The ground-state spin of Cu₁₅Mn₂ as a 17-site fragment of the face-centred cubic lattice

Sites 1…5, 8…17 are Cu²⁺ (s = 1/2); sites 6, 7 are Mn²⁺ (s = 5/2). H = Σ J Sᵢ·Sⱼ over 32 bonds (model values, cm⁻¹):
J = 30 on 1–3, 1–8, 2–5, 2–10, 3–11, 3–13, 4–14, 5–12, 5–15, 8–13, 8–16, 9–14, 10–15, 10–17, 11–13, 12–15, 13–16, 15–17
J = 10 on 1–6, 2–7, 3–6, 4–6, 4–7, 5–7, 6–8, 6–9, 6–13, 6–14, 7–9, 7–10, 7–14, 7–15
Without diagonalizing, which total spin from 1/2 to 25/2 has the least energy E(S)? M is the total Sᶻ.

Bounds are rounded outwards (lower ones down, upper ones up). Differences and the percentage come from the printed bounds.

Lieb–Mattis fails on the loop 1–3–6–1, with its 3 antiferromagnetic bonds. A best collinear state turns 3, 4, 5, 8, 9, 10, 13, 14, 15 down and frustrates 1–6, 2–7, 3–13, 4–14, 5–15, 8–13, 9–14, 10–15, for an energy −310 + 2×70 = −170 and |M| = 7/2. A matrix-product state certifies E(7/2) ≤ −256.06. Any sector with a lower bound above that is out.

Split H − 84M into solvable pieces, whose minima add up to a lower bound. S(A) sums the spins on the sites A, and a ⊗ b → c gives the sizes of two spins and of their sum. M′ is a piece's own M:
  20 S₁·S₃ − 20M′ is least at 1/2 ⊗ 1/2 → 0: 20×(−0.75) − 20×0 = −15; likewise S₁·S₈, S₂·S₅ and S₂·S₁₀
  S₁·S₆ − 3M′ is least at 1/2 ⊗ 5/2 → 2: −1.75 − 3×2 = −7.75; likewise S₂·S₇
  4 S₄·S₁₄ − 4M′ is least at 1/2 ⊗ 1/2 → 0: 4×(−0.75) − 4×0 = −3; likewise S₉·S₁₄
  6 S₃·S(1,11) − 9M′ is least at 1/2 ⊗ 1 → 1/2: 6×(−1) − 9×(1/2) = −10.5; likewise S₅·S(2,12), S₈·S(1,16) and S₁₀·S(2,17)
  S₆·S(1,4,9) − 3M′ is least at 5/2 ⊗ 3/2 → 2: −3.25 − 3×2 = −9.25; likewise S₇·S(2,4,9)
  2 S₆·S(3,4,9) − 6M′ is least at 5/2 ⊗ 3/2 → 2: 2×(−3.25) − 6×2 = −18.5; likewise S₆·S(4,8,9), S₇·S(4,5,9) and S₇·S(4,9,10)
  4 S₁₃·S(11,16) − 6M′ is least at 1/2 ⊗ 1 → 1/2: 4×(−1) − 6×(1/2) = −7; likewise S₁₅·S(12,17)
  2 S₁₃·S(3,6,8,11,16) is least at 1/2 ⊗ 9/2 → 4: 2×(−2.75) = −5.5; likewise S₁₅·S(5,7,10,12,17)
  16 S₁₄·S(4,9) − 24M′ is least at 1/2 ⊗ 1 → 1/2: 16×(−1) − 24×(1/2) = −28
  2 S(1,3,6)² − 10M′ is least at spin 3/2: 2×3.75 − 10×(3/2) = −7.5; likewise S(1,6,8)², S(2,5,7)² and S(2,7,10)²
  2 S(3,6,13)² − 10M′ is least at spin 3/2: 2×3.75 − 10×(3/2) = −7.5; likewise S(5,7,15)², S(6,8,13)² and S(7,10,15)²
  12 S(3,11,13)² − 29M′ is least at spin 1/2: 12×0.75 − 29×(1/2) = −5.5; likewise S(5,12,15)², S(8,13,16)² and S(10,15,17)²
  2.5 S(4,6,14)² − 13M′ is least at spin 5/2: 2.5×8.75 − 13×(5/2) = −10.625; likewise S(4,7,14)², S(6,9,14)² and S(7,9,14)²
Bonds in several pieces get their full J: 20 + 6 + 4 = 30 on 1–3; 2×4 + 2×1 = 10 on 1–6; 2×4 + 2 = 10 on 3–6, 6–13; 24 + 6 = 30 on 3–11; 24 + 4 + 2 = 30 on 3–13, 11–13; 5 + 2×2 + 1 = 10 on 4–6; 16 + 2×5 + 4 = 30 on 4–14; 2×5 = 10 on 6–14 (and bonds equivalent by symmetry). The pieces' fields total 2×20 + 2×10 + 2×9 + 2×3 = 84 on 1, 2; 29 + 20 + 2×10 + 9 + 6 = 84 on 3, 5, 8, 10; 24 + 2×13 + 4×6 + 4 + 2×3 = 84 on 4, 9; 2×13 + 4×10 + 2×6 + 2×3 = 84 on 6, 7; 29 + 9 + 6 = 44 on 11, 12, 16, 17; 2×29 + 2×10 + 6 = 84 on 13, 15; 24 + 4×13 + 2×4 = 84 on 14. The field missing on single spins costs at most 4×40×(1/2) = 80. Subtract the squares' s(s+1) terms, 374.5. The sum is −4×15 − 2×7.75 − 2×3 − 4×10.5 − 2×9.25 − 4×18.5 − 2×7 − 2×5.5 − 28 − 4×7.5 − 4×7.5 − 4×5.5 − 4×10.625 − 80 − 374.5 = −848, so at M = S, E(S) ≥ −848 + 84S. That reaches −256.06 at S ≈ 7.05, and excludes S ≥ 15/2.

A moment bound minimizes ⟨H⟩ requiring only ⟨O†O⟩ ≥ 0 for spin polynomials O of a given degree (at degree 3, scalars and vectors on connected sites), and that S² acts as S(S+1) in the moments used. Optimality adds two facts about a sector's lowest state: ⟨[H, Sᵢ·Sⱼ×Sₖ]⟩ = 0, and ⟨[O, [H, O]]⟩ ≥ 0 for O = Σ c Sᵢ·Sⱼ. Certified bounds on E(S) (costs are for S = 7/2), with a dash where one wasn't run:
S | multiplets | degree 1 (40 moments, <0.1 s) ≥ | degree 2 (1320, 2 s) ≥ | + optimality (1320, 3 s) ≥ | + degree 3 (4725, 34 s) ≥ | trial ≤
1/2 | 12,750 | −383.81 | −237.76 | – | – | –
3/2 | 22,304 | −400.95 | −250.86 | – | – | –
5/2 | 26,945 | −412.58 | −257.98 | −256.70 | −251.96 | −251.51
7/2 | 26,672 | −416.56 | −258.16 | −257.58 | −256.14 | −256.06
9/2 | 22,577 | −410.70 | −245.04 | −244.23 | −242.44 | −242.40
11/2 | 16,352 | −393.93 | −222.21 | – | – | –
13/2 | 9947 | −366.23 | −188.14 | – | – | –
The spins not listed are already excluded.

Degree 1 removes none; degree 2 removes S = 1/2, 3/2, 9/2, 11/2 and 13/2; optimality removes none; degree 3 removes S = 5/2. E(7/2) is enclosed to 0.08 cm⁻¹ (0.031% of 256.06). So the ground state has S = 7/2, as the collinear state suggests. The lowest level of another spin lies between −251.96 + 256.06 = 4.1 and −251.51 + 256.14 = 4.63 cm⁻¹ higher.

Uncertified mean ⟨Sᶻᵢ⟩ at M = S = 7/2 in the last relaxation (trial state in brackets): 0.15 (0.15) on {1,2}, −0.24 (−0.24) on {3,5,8,10}, −0.38 (−0.38) on {4,9}, 2.19 (2.19) on {6,7}, 0.37 (0.37) on {11,12,16,17}, −0.29 (−0.29) on {13,15}, −0.38 (−0.38) on {14}. Over all sites they add up to M, apart from rounding.